Is the CCSD density matrix that of any state? H₂PS⁺ with P–S at 3.2 Å, (10e, 9o)

The model geometry is planar C2v, with these bond lengths in Å: P–S 1.87; each P–H 1.42. Angle: H1–P–H2 112°. From there P–S is set to 3.2 Å, the pieces moving rigidly. H is the Coulomb Hamiltonian of 10 electrons in the 9 natural orbitals of a ¹A₁ CASSCF/cc-pVDZ solution, with 11 inner orbitals (7 a₁, 2 b₁, 2 b₂) kept full. This finite model is defined by its integrals in double precision, and its lower bounds say nothing about the continuum.

Orbitals (C2v labels; main atomic weights):
1 (b₂): S 3p
2 (a₁): σ(P–H); P 3s 57%, H 1s 31%
3 (b₂): σ(P–H); P 3p 49%, H 1s 48%
4 (a₁): σ(P–S); P 3p 43%, S 3p 38%
5 (b₁): π(P–S); S 3p 51%, P 3p 49%
6 (b₁): π*(P–S); P 3p 51%, S 3p 49%
7 (a₁): σ*(P–S); S 3p 61%, P 3p 23%
8 (a₁): σ*(P–H); H 1s 53%, P 3p 27%
9 (b₂): σ*(P–H); H 1s 48%, P 3p 48%

The determinant Φ with occupations |222220000⟩ lies at −738.8267 hartree. E is H's lowest singlet eigenvalue, in millihartree (mEh) from there, and −E will be called the correlation energy. Which positivity conditions do the CCSD moments break, and does that take the CCSD energy below E?

Energy bounds are rounded outwards (lower ones down, upper ones up), and the Hartree–Fock, MP2, CCSD and CCSD(T) energies towards E. The bounds' gaps, and the percentages that follow, come from the printed numbers.

⟨H⟩ is linear in the one- and two-electron density matrices (the moments), so its minimum under conditions that every state obeys is a lower bound, here certified in interval arithmetic. The minimizing moments are called the optimum. With annihilators a, occupations n = a†a and their total N, ⟨B†B⟩ ≥ 0 for any linear combination B of monomials aa (D), a†a† (Q) or a†a (G). For aaa (T1) or a†aa (T2), the three-electron terms cancel in ⟨B†B + BB†⟩ ≥ 0. The moments are spin-invariant, and obey the sum rules ⟨X(N − 10)⟩ = ⟨XS_z⟩ = 0 for X = 1 or a†a.

Full CI (1,408 ¹A₁ functions) gives a state Ψ with the leading weights |222220000⟩ 0.445, |222202000⟩ 0.278, |222111100⟩ 0.120, |222020200⟩ 0.065, |222002200⟩ 0.057, |212211010⟩ 0.0023. Another singlet lies only about 4.3 mEh higher, so an optimum may resemble a mixture of states more than Ψ. Ψ proves E ≤ −244.69 and is numerically exact, so a lower bound's gap to that is its own slack. MP2, CCSD (iterated from the CISD amplitudes) and CCSD(T) are floating-point values for the same H, on the restricted Hartree–Fock solution that Φ relaxes to. Its HOMO–LUMO gap is 0.22 hartree. In mEh from Φ, it lies at −97.58, MP2 at −130.74, CCSD at −220.95 and CCSD(T) at −251.92. Counted from Hartree–Fock, as is usual, the correlation energy would be only 147.11 mEh, and the shares of −E below would be 1.7 times as large.

The CCSD moments are symmetrized matrix elements between its left (Λ) and right states. They obey the sum rules and give its energy, but since the two states differ, squares need not be positive. Like the optima, they are uncertified. In this selection, n with no arrow counts both spins, and S is an orbital's spin.
rounded mean of | Ψ | CCSD | DQG+T1+T2 | DQG
n₁ | 1.994 | 2.004 | 1.924 | 1.752
n₂ | 1.982 | 1.987 | 1.980 | 1.967
n₃ | 1.967 | 1.974 | 1.965 | 1.957
n₄ | 1.619 | 1.699 | 1.612 | 1.669
n₅ | 1.180 | 1.642 | 1.252 | 1.318
n₆ | 0.820 | 0.272 | 0.796 | 0.822
n₇ | 0.389 | 0.381 | 0.417 | 0.439
n₈ | 0.027 | 0.023 | 0.030 | 0.040
n₉ | 0.022 | 0.019 | 0.024 | 0.036
a†₆↑a†₆↓a₅↓a₅↑ | −0.425 | −0.228 | −0.399 | −0.334
a†₇↑a†₇↓a₄↓a₄↑ | −0.303 | −0.205 | −0.293 | −0.295
a†₈↑a†₈↓a₃↓a₃↑ | −0.061 | −0.062 | −0.062 | −0.078
S₆·S₇ | −0.075 | −0.221 | −0.078 | −0.083
S₄·S₅ | −0.075 | −0.221 | −0.077 | −0.079

An eigenvalue is the least value of a condition's mean square over B with coefficients of norm 1. For the CCSD moments:
condition | eigenvalue | its operator B
D | −0.083 | 0.48 a₆↓a₄↑ + 0.48 a₆↑a₄↓ + 0.43 a₇↓a₅↑ + 0.43 a₇↑a₅↓ + 0.28 a₇↓a₆↑ + …
Q | −0.083 | 0.48 a†₅↑a†₇↓ + 0.48 a†₅↓a†₇↑ + 0.42 a†₄↑a†₆↓ + 0.42 a†₄↓a†₆↑ − 0.29 a†₄↑a†₅↓ + …
G | −0.18 | 0.49 a†₅↑a₆↑ + 0.49 a†₅↓a₆↓ − 0.44 a†₄↑a₇↑ − 0.44 a†₄↓a₇↓ + 0.17 n₆↑ + …
T1 | −0.20 | 0.55 a₆↓a₅↑a₄↑ − 0.54 a₇↑a₅↓a₅↑ + 0.36 a₆↓a₆↑a₄↑ − 0.28 a₆↑a₅↑a₄↓ − 0.26 a₆↑a₅↓a₄↑ + …
T2 | −0.33 | 0.43 a†₅↓a₆↓a₄↑ − 0.32 a†₆↓a₇↑a₅↓ − 0.27 n₅↓a₇↑ + 0.27 n₆↓a₇↑ − 0.24 a†₅↓a₆↑a₄↓ + …

CCSD violates D, for example on orbitals 4 [σ(P–S)], 5 [π(P–S)], 6 [π*(P–S)] and 7 [σ*(P–S)]. Take B₁ = a₇↑a₅↓ and B₂ = a₆↓a₄↑.
rounded mean of | Ψ | CCSD
B₁†B₁ = n₅↓n₇↑ | 0.117 | 0.026
B₂†B₂ = n₄↑n₆↓ | 0.334 | 0.015
B₁†B₂ = a†₅↓a†₇↑a₆↓a₄↑ | 0.060 | −0.084
In the last column the cross term's size exceeds the Cauchy–Schwarz limit √(0.026×0.015) = 0.020. For B = B₁ + B₂, ⟨B†B⟩ = 0.026 + 0.015 − 2×0.084 = −0.127, against 0.571 in Ψ.

CCSD violates Q, for example on orbitals 4 [σ(P–S)], 5 [π(P–S)], 6 [π*(P–S)] and 7 [σ*(P–S)]. Take B₁ = a†₄↑a†₆↓ and B₂ = a†₅↓a†₇↑.
rounded mean of | Ψ | CCSD
B₁†B₁ = (1−n₄↑)(1−n₆↓) = 1 − n₄↑ − n₆↓ + n₄↑n₆↓ | 0.115 | 0.029
B₂†B₂ = (1−n₅↓)(1−n₇↑) = 1 − n₅↓ − n₇↑ + n₅↓n₇↑ | 0.333 | 0.014
B₁†B₂ = a₆↓a₄↑a†₅↓a†₇↑ = a†₅↓a†₇↑a₆↓a₄↑ | 0.060 | −0.084
In the last column the cross term's size exceeds the Cauchy–Schwarz limit √(0.029×0.014) = 0.020. For B = B₁ + B₂, ⟨B†B⟩ = 0.029 + 0.014 − 2×0.084 = −0.125, against 0.568 in Ψ.

CCSD violates G, for example on orbitals 6 [π*(P–S)] and 7 [σ*(P–S)]. Take B₁ = a†₆↑a₇↓ and B₂ = a†₇↑a₆↓.
rounded mean of | Ψ | CCSD
B₁†B₁ = (1−n₆↑)n₇↓ = n₇↓ − n₆↑n₇↓ | 0.077 | 0.038
B₂†B₂ = n₆↓(1−n₇↑) = n₆↓ − n₆↓n₇↑ | 0.292 | −0.016
B₁†B₂ = a†₇↓a₆↑a†₇↑a₆↓ = −a†₇↑a†₇↓a₆↓a₆↑ | −0.013 | −0.103
The last column's −0.016 for B₂ is already impossible, and the cross term makes it worse. For B = B₁ + B₂, ⟨B†B⟩ = 0.038 − 0.016 − 2×0.103 = −0.184, against 0.343 in Ψ.

CCSD violates T1, for example on orbitals 4 [σ(P–S)], 5 [π(P–S)], 6 [π*(P–S)] and 7 [σ*(P–S)]. Take B₁ = a₇↓a₆↑a₄↑ and B₂ = a₇↓a₇↑a₅↑ (braces are anticommutators).
rounded mean of | Ψ | CCSD
{B₁†, B₁} = n₄↑n₆↑n₇↓ + (1−n₄↑)(1−n₆↑)(1−n₇↓) = 1 − n₄↑ − n₆↑ − n₇↓ + n₄↑n₆↑ + n₄↑n₇↓ + n₆↑n₇↓ | 0.035 | 0.164
{B₂†, B₂} = n₅↑n₇↑n₇↓ + (1−n₅↑)(1−n₇↑)(1−n₇↓) | 0.355 | −0.006
{B₁†, B₂} = [n₇↓ + (1−n₇↓)]a†₄↑a†₆↑a₇↑a₅↑ = a†₄↑a†₆↑a₇↑a₅↑ | −0.098 | −0.136
The last column's −0.006 for B₂ is already impossible, and the cross term makes it worse. For B = B₁ + B₂, ⟨B†B + BB†⟩ = 0.164 − 0.006 − 2×0.136 = −0.114, against 0.194 in Ψ.

CCSD violates T2, for example on orbitals 1 [S 3p], 6 [π*(P–S)] and 7 [σ*(P–S)]. Take B₁ = a†₆↓a₇↑a₁↓ and B₂ = a†₇↓a₆↑a₁↓.
rounded mean of | Ψ | CCSD
{B₁†, B₁} = n₁↓(1−n₆↓)n₇↑ + (1−n₁↓)n₆↓(1−n₇↑) = n₆↓ − n₁↓n₆↓ + n₁↓n₇↑ − n₆↓n₇↑ | 0.075 | 0.041
{B₂†, B₂} = n₁↓n₆↑(1−n₇↓) + (1−n₁↓)(1−n₆↑)n₇↓ | 0.294 | −0.018
{B₁†, B₂} = −[n₁↓ + (1−n₁↓)]a†₇↑a†₇↓a₆↓a₆↑ = −a†₇↑a†₇↓a₆↓a₆↑ | −0.013 | −0.103
The last column's −0.018 for B₂ is already impossible, and the cross term makes it worse. For B = B₁ + B₂, ⟨B†B + BB†⟩ = 0.041 − 0.018 − 2×0.103 = −0.183, against 0.343 in Ψ.

The lower bounds L are:
conditions | L | gap over −E | seconds
DQ | −1375.95 | 462% | 0.3
DQG | −275.49 | 13% | 0.5
DQG+T1 | −256.25 | 4.7% | 1.3
DQG+T1+T2 | −247.37 | 1.1% | 9.3
Each comes with an identity ⟨H⟩ − L = a sum of squares, which holds for any moments that obey the sum rules. Split by condition, the certificates found give, in mEh:
certificate | moments | D | Q | G | T1 | T2 | rounding | ⟨H⟩ − L
DQ | Ψ | 546.56 | 584.69 | – | – | – | 0.01 | 1131.26
DQ | CCSD | 518.98 | 636.02 | – | – | – | 0.00 | 1155.00
DQG | Ψ | 3.15 | 9.03 | 18.61 | – | – | 0.01 | 30.80
DQG | CCSD | 6.05 | 13.23 | 35.26 | – | – | 0.00 | 54.54
DQG+T1 | Ψ | 0.08 | 1.21 | 4.16 | 6.11 | – | 0.00 | 11.56
DQG+T1 | CCSD | 0.06 | −0.82 | 18.61 | 17.44 | – | 0.01 | 35.30
DQG+T1+T2 | Ψ | 0.02 | 0.39 | 0.32 | 0.17 | 1.77 | 0.01 | 2.68
DQG+T1+T2 | CCSD | 0.00 | −1.21 | 5.25 | 2.20 | 20.18 | 0.00 | 26.42

CCSD is at least 23.74 mEh above E (about 9.7% of −E), although no state has its moments. Only DQG+T1+T2 shows that CCSD(T) is below E, and puts it at least 4.55 mEh below (about 1.9% of −E). MP2 is at least 113.95 mEh above E (about 47% of −E).